Temple's inequality for the Ising model in a tilted field on two triangles that share a side

The bonds ⟨ij⟩ are 1–2, 1–3, 2–3, 2–4, 3–4. With Pauli matrices, H = Σ J ZᵢZⱼ − Σ h Xᵢ − Σ b Zᵢ. Enclose the lowest eigenvalue E₀ for
  (a) J = −2; h = 3; b = 1
  (b) J = 1; h = 1 on sites 1, 4 and 3 elsewhere; b = 2

Bounds on energies and overlaps are rounded outwards (lower ones down, upper ones up). Percentages come from the rounded numbers as printed.

(a) No off-diagonal element is positive, so by Perron–Frobenius some ground state is nonnegative and has every symmetry. Up to the site permutations (1 4) and (2 3), the amplitudes (with their weights) are ψ₁ on ↑↑↑↑ (1), ψ₂ on ↓↑↑↑ (2), ψ₃ on ↑↓↑↑ (2), ψ₄ on ↓↓↑↑ (4), ψ₅ on ↓↑↑↓ (1), ψ₆ on ↑↓↓↑ (1), ψ₇ on ↓↓↓↑ (2), ψ₈ on ↓↓↑↓ (2), ψ₉ on ↓↓↓↓ (1). The weight w counts the configurations that share an amplitude. H is symmetric for the squared norm Σ wψ², and ⟨H⟩ = Σ wψ(Hψ)/Σ wψ². On the amplitudes, H acts as
  (Hψ)₁ = −14ψ₁ − 6ψ₂ − 6ψ₃
  (Hψ)₂ = −3ψ₁ − 4ψ₂ − 6ψ₄ − 3ψ₅
  (Hψ)₃ = −3ψ₁ − 6ψ₄ − 3ψ₆
  (Hψ)₄ = −3ψ₂ − 3ψ₃ + 2ψ₄ − 3ψ₇ − 3ψ₈
  (Hψ)₅ = −6ψ₂ + 6ψ₅ − 6ψ₈
  (Hψ)₆ = −6ψ₃ + 6ψ₆ − 6ψ₇
  (Hψ)₇ = −6ψ₄ − 3ψ₆ − 3ψ₉
  (Hψ)₈ = −6ψ₄ − 3ψ₅ + 4ψ₈ − 3ψ₉
  (Hψ)₉ = −6ψ₇ − 6ψ₈ − 6ψ₉

Delete row and column 1. What is left maps (2, 2, 2, 2, 2, 3, 2, 5) to (−26, −18, −23, −12, −18, −33, −25, −60), so none of its levels is below the smallest entry-by-entry ratio of the second vector to the first (Barta). By interlacing, the second level of these equations is at least β = −13. Then ⟨(H − E₀)(H − β)⟩ ≥ 0 gives E₀ ≥ ⟨H⟩ − σ²/(β − ⟨H⟩), for a state of variance σ² with ⟨H⟩ < β (Temple), while E₀ ≤ ⟨H⟩.

ψ = (4, 1, 1, 0, 0, 0, 0, 0, 0) has Hψ = (−68, −16, −12, −6, −6, −6, 0, 0, 0), and
  ⟨ψ|ψ⟩ = 16 + 2 + 2 = 20
  ⟨ψ|Hψ⟩ = −272 − 32 − 24 = −328
  ⟨Hψ|Hψ⟩ = 4624 + 512 + 288 + 144 + 36 + 36 = 5640
So ⟨H⟩ = −328/20 = −82/5 = −16.4 and σ² = 5640/20 − (328/20)² = 13.04. In terms of the three sums, Temple's bound is (β⟨ψ|Hψ⟩ − ⟨Hψ|Hψ⟩)/(β⟨ψ|ψ⟩ − ⟨ψ|Hψ⟩), so E₀ ≥ [−13·(−328) − 5640]/[−13·20 + 328] = −344/17 ≥ −20.2353.

ψ = (16, 5, 4, 2, 1, 1, 1, 1, 1) has Hψ = (−278, −83, −63, −29, −30, −24, −18, −14, −18), and
  ⟨ψ|ψ⟩ = 256 + 50 + 32 + 16 + 1 + 1 + 2 + 2 + 1 = 361
  ⟨ψ|Hψ⟩ = −4448 − 830 − 504 − 232 − 30 − 24 − 36 − 28 − 18 = −6150
  ⟨Hψ|Hψ⟩ = 77284 + 13778 + 7938 + 3364 + 900 + 576 + 648 + 392 + 324 = 105204
So ⟨H⟩ = −6150/361 ≤ −17.0360 and σ² = 105204/361 − (6150/361)² ≈ 1.1981. Then E₀ ≥ [−13·(−6150) − 105204]/[−13·361 + 6150] ≥ −17.3329. This state's squared overlap with the ground state is at least (β − ⟨H⟩)/(β − E₀) (Eckart), and so by the lower bound at least 0.931.

Hence −17.3329 ≤ E₀ ≤ −17.0360, a gap of 9.8% of the trial energy's depth below the best unsymmetrized configuration (at −14). Numerically (uncertified) E₀ ≈ −17.0998, so the lower bound has 79% of the slack.

(b) Now
  (Hψ)₁ = −3ψ₁ − 2ψ₂ − 6ψ₃
  (Hψ)₂ = −ψ₁ − 3ψ₂ − 6ψ₄ − ψ₅
  (Hψ)₃ = −3ψ₁ − 5ψ₃ − 2ψ₄ − 3ψ₆
  (Hψ)₄ = −3ψ₂ − ψ₃ − ψ₄ − 3ψ₇ − ψ₈
  (Hψ)₅ = −2ψ₂ − 3ψ₅ − 6ψ₈
  (Hψ)₆ = −6ψ₃ − 3ψ₆ − 2ψ₇
  (Hψ)₇ = −6ψ₄ − ψ₆ + 5ψ₇ − ψ₉
  (Hψ)₈ = −2ψ₄ − 3ψ₅ + 3ψ₈ − 3ψ₉
  (Hψ)₉ = −2ψ₇ − 6ψ₈ + 13ψ₉

Delete row and column 3. What is left maps (2, 5, 3, 4, 1, 2, 2, 1) to (−16, −39, −26, −34, −7, −10, −15, −3), so β = −26/3.

ψ = (4, 1, 4, 1, 1, 3, 1, 0, 0) has Hψ = (−38, −14, −43, −11, −5, −35, −4, −5, −2), and
  ⟨ψ|ψ⟩ = 16 + 2 + 32 + 4 + 1 + 9 + 2 = 66
  ⟨ψ|Hψ⟩ = −152 − 28 − 344 − 44 − 5 − 105 − 8 = −686
  ⟨Hψ|Hψ⟩ = 1444 + 392 + 3698 + 484 + 25 + 1225 + 32 + 50 + 4 = 7354
So ⟨H⟩ = −686/66 = −343/33 ≤ −10.3939 and σ² = 7354/66 − (686/66)² ≈ 3.3903. Then E₀ ≥ [−(26/3)·(−686) − 7354]/[−(26/3)·66 + 686] = −2113/171 ≥ −12.3568.

ψ = (12, 5, 14, 4, 2, 12, 2, 1, 0) has Hψ = (−130, −53, −150, −40, −22, −124, −26, −11, −10), and
  ⟨ψ|ψ⟩ = 144 + 50 + 392 + 64 + 4 + 144 + 8 + 2 = 808
  ⟨ψ|Hψ⟩ = −1560 − 530 − 4200 − 640 − 44 − 1488 − 104 − 22 = −8588
  ⟨Hψ|Hψ⟩ = 16900 + 5618 + 45000 + 6400 + 484 + 15376 + 1352 + 242 + 100 = 91472
So ⟨H⟩ = −8588/808 = −2147/202 ≤ −10.6287 and σ² = 91472/808 − (8588/808)² ≈ 0.2384. Then E₀ ≥ [−(26/3)·(−8588) − 91472]/[−(26/3)·808 + 8588] ≥ −10.7503. This state's squared overlap with the ground state is at least 0.941.

Hence −10.7503 ≤ E₀ ≤ −10.6287, a gap of 2.2% of the trial energy's depth below the best unsymmetrized configuration (at −5). Numerically E₀ ≈ −10.6431, so the lower bound has 88% of the slack.